Band bottom of a hexagonal array of quantum dots with space group P6/mmm

A particle in the infinite continuum has H = −∇²/(4π²) + V. The cell is spanned by two unit vectors 120° apart and a perpendicular one of length 1. With centres in fractional coordinates, V = −0.6 in a ball of radius 0.4 centred at (0, 0, 0); and V = 0 elsewhere. Bound its least energy E₀.

Bounds are rounded outwards (lower ones down, upper ones up), and each term in a sum's upper bound is rounded up. Percentage widths come from the printed numbers.

The balls fill f = (4π/3)×0.4³/(√3/2) ≈ 0.309555 of the cell. So ⟨V⟩ ≈ −0.185733, its variance is σ² ≈ 0.076943, and −0.6 ≤ E₀ ≤ −0.1857. Wave vectors are listed in the reciprocal basis, so exp(2πi G·r) is periodic for integers G = (h, j, l), and |G|² = (4/3)[h² + hj + j² + 0.75l²]. The ground state is periodic, and every wave but the constant has kinetic energy t = |G|² ≥ 1. Temple's bound is ⟨V⟩ − σ²/(1 − 0.6 − ⟨V⟩) ≥ −0.318. Capping all those t at 1 lowers H to 1 + V minus the projector on the constant. So E is a lower bound if 1 + V − E is positive, with harmonic mean at least 1. At E = −0.2752 that mean is 1/(0.309555/0.6752 + 0.690445/1.2752) ≈ 1.00010.

The Fourier coefficients are V(G) = V f F S, where F = 3(sin x − x cos x)/x³ at x = 2π|G| × radius, and S is the mean of exp(−2πi G·r) over the centres. Let w sum |V(G)|² over a set of equivalent G, so that by Parseval the w total σ². Off the constant, H ≥ t − 0.6, so by the Schur complement any E below 0.4 with Σ w/(t − 0.6 − E) ≤ ⟨V⟩ − E is a lower bound. Try E = −0.2492, with F and w calculated from unrounded values:

G | count | t | x | F | S | w | w/(t − 0.3508) ≤
(0, 0, 1) | 2 | 1 | 2.51 | 0.495 | 1 | 0.01693 | 0.02608
(1, 0, 0) | 6 | 4/3 | 2.90 | 0.375 | 1 | 0.02913 | 0.02965
(1, 0, 1) | 12 | 7/3 | 3.84 | 0.122 | 1 | 0.006157 | 0.00311
(1, 1, 0) | 6 | 4 | 5.03 | −0.059 | 1 | 0.000724 | 0.00020
(0, 0, 2) | 2 | 4 | 5.03 | −0.059 | 1 | 0.000241 | 0.00007
(1, 1, 1) | 12 | 5 | 5.62 | −0.085 | 1 | 0.00301 | 0.00065
(2, 0, 0) | 6 | 16/3 | 5.80 | −0.086 | 1 | 0.00153 | 0.00031
(1, 0, 2) | 12 | 16/3 | 5.80 | −0.086 | 1 | 0.00307 | 0.00062

The remaining 0.016151, or 21% of σ², has t ≥ 19/3 and adds at most 0.00270. The total, 0.06339, is under ⟨V⟩ − E ≥ 0.06346, so E₀ ≥ −0.2492, which beats −0.2752.

In real space, cut out a ball of radius 0.5 around each dot, with a free (Neumann) wall, which can only lower the energy. These don't overlap, and H ≥ 0 between them. At E = −0.3339 the radial solution sin(qr)/r has q ≈ 3.2412, no node, and u′/u ≈ −1.5879 at r = 0.4. The outer solution, with decay rate 3.6307 and no slope at the wall, has the lower value −1.5885 there. Joined, they make a positive u with Hu ≥ Eu, so E₀ ≥ −0.3339, which is no better than −0.2492.

Now keep all waves below t = Λ, and write [g] for a function's matrix in them. Schur's bound subtracts ([V²] − [V]²)/(Λ − 0.6 − E) from [V]. Capping the kinetic energy at Λ replaces [V] by [1/(Λ + V − E)]⁻¹ − Λ + E, since a positive g is at least [1/g]⁻¹. Either way, E is a lower bound if t plus that matrix has no eigenvalue below E.

waves | Λ | Ritz (upper) | Schur | capped | width/(⟨V⟩ − E₀) | time
1 | 1 | −0.185 | −0.297 | −0.276 | 184% | 3 ms
21 | 4 | −0.2329 | −0.2396 | −0.2393 | 13% | 4 ms
59 | 19/3 | −0.2343 | −0.2374 | −0.2372 | 5.9% | 6 ms
145 | 12 | −0.2348 | −0.2361 | −0.2361 | 2.6% | 25 ms
405 | 25 | −0.23516 | −0.23557 | −0.23556 | 0.81% | 0.3 s
1057 | 44 | −0.23526 | −0.23542 | −0.23542 | 0.32% | 3.4 s

So −0.23542 ≤ E₀ ≤ −0.23526. The table's percentages take ⟨V⟩ − E₀ as 0.049527. From 145 waves on, the width falls about as Λ^−1.6. The Ritz state has kinetic energy 0.054, and 48% of its weight in the balls, which fill 31%.

Second-order perturbation theory has Σw/t ≈ 0.01693 + 0.02185 + 0.00264 + 0.00018 + 0.00006 + 0.00060 + 0.00029 + 0.00058, plus at most 0.00256. Its energy, in [−0.2315, −0.2288], is provably too high.

At other strengths:

V scaled by | ⟨V⟩ | capped, one wave | E₀ from 405 waves
−1 | 0.1857 | 0.1260 | [0.14792, 0.14824]
0.25 | −0.0464 | −0.0516 | [−0.04930, −0.04927]
1 | −0.1857 | −0.2752 | [−0.23556, −0.23516]
4 | −0.7429 | −1.8104 | [−1.5122, −1.5077]